Bound states of a network with three attractive vertices and two leads

The wires are AB, AD, BH, CH, DE, EH, FG of length 1; AC, AE, EF, EG of length 2. Half-infinite leads start at C and D. A continuous ψ has the energy ∫ψ′² + Σαψ(vertex)², with α = −1 at E, F and H; α = 0 at C and D; α = 2 at A, B and G. Count the levels λ = −κ² below the continuum, and bound them.

Bounds on λ and κ are rounded outwards (lower ones down, upper ones up), and for the supersolution κ coth κℓ is rounded down and κ/sinh κℓ up. Percentages and factors come from the printed bounds, and are rounded up.

For given vertex values, named after the vertices, the least energy is approached with ψ linear on the wires and nearly constant on the leads:

5A² + 4B² + 3C²/2 + 2D² + 5E²/2 + F²/2 + 7G²/2 + 2H² − 2AB − AC − 2AD − AE − 2BH − 2CH − 2DE − EF − EG − 2EH − 2FG
= 4(B − A/4 − H/4)² + (3/2)(C − A/3 − 2H/3)² + 2(D − A/2 − E/2)² + (49/12)(A − 12E/49 − H/7)² + (H − 8E/7)² + (22/49)(E − 49F/44 − 49G/44)² − (5/88)(F + 137G/5)² + (228/5)G².

With one negative square, there is exactly one negative level.

Cutting every wire at its midpoint lowers all levels, and forcing ψ = 0 at a vertex's neighbours raises the lowest. Either way, each attractive vertex is left at the centre of a star, whose κ solves one equation.

vertex | cut star | pinned star
E | κ[2 tanh(κ/2) + 3 tanh(κ)] = 1, κ ≤ 0.518 | unbound: Σ1/ℓ = 7/2 ≥ 1
F | κ[tanh(κ/2) + tanh(κ)] = 1, κ ≤ 0.888 | unbound: Σ1/ℓ = 3/2 ≥ 1
H | κ[3 tanh(κ/2)] = 1, κ ≤ 0.84 | unbound: Σ1/ℓ = 3 ≥ 1

So λ₁ ≥ −0.789. No pinned star binds, though the network does.

For given vertex values, the least energy plus κ²∫ψ² is a quadratic form. Its matrix Q has the diagonal α + κ×(leads) + Σκ coth κℓ and the off-diagonals −κ/sinh κℓ. At κ = 0.31, (κ coth κℓ, κ/sinh κℓ) is (1.031, 0.985) for ℓ = 1; (0.562, 0.470) for ℓ = 2. Rounded down and applied to (16, 16, 28, 29, 53, 101, 35, 46), Q gives

A: 5.186×16 − 0.985×(16 + 29) − 0.470×(28 + 53) = 0.581
B: 4.062×16 − 0.985×(16 + 46) = 3.922
C: 1.903×28 − 0.470×16 − 0.985×46 = 0.454
D: 2.372×29 − 0.985×(16 + 53) = 0.823
E: 2.748×53 − 0.470×(16 + 101 + 35) − 0.985×(29 + 46) = 0.329
F: 0.593×101 − 0.470×53 − 0.985×35 = 0.508
G: 3.593×35 − 0.470×53 − 0.985×101 = 1.36
H: 2.093×46 − 0.985×(16 + 28 + 53) = 0.733

Such a positive vector with no negative row (a supersolution) makes Q positive semidefinite, so λ₁ ≥ −0.0961. In general Q has one negative pivot for each level below −κ². Take the pivots from A to H.

At κ = 0.295 they are 5.17, 3.87, 1.84, 2.15, 2.14, 0.481, 1.01, 0.0047, and at 0.294 the negative one is H's −0.0050, so −0.08703 ≤ λ₁ ≤ −0.08643.

Against that upper bound, κ² of the deepest cut star overstates the binding energy by at most a factor of 9.2, and the supersolution, with κ set just above the numerical ground state's, overstates it by at most 12%.

With R the inverse of the zero-energy form's matrix, changing one α by −1/Rᵥᵥ makes that form singular, and a level passes through zero.

vertex | α | Rᵥᵥ | the count becomes
A | 2 | 3/19 | 2 for α < −13/3
B | 2 | 1/4 | 2 for α < −2
C | 0 | 13/19 | 2 for α < −19/13 ≈ −1.46
D | 0 | 75/304 | 2 for α < −304/75 ≈ −4.05
E | −1 | −49/76 | 0 for α ≥ 27/49 ≈ 0.551
F | −1 | −259/228 | 0 for α ≥ −31/259 ≈ −0.120
G | 2 | 5/228 | 2 for α < −218/5
H | −1 | 3/19 | 2 for α < −22/3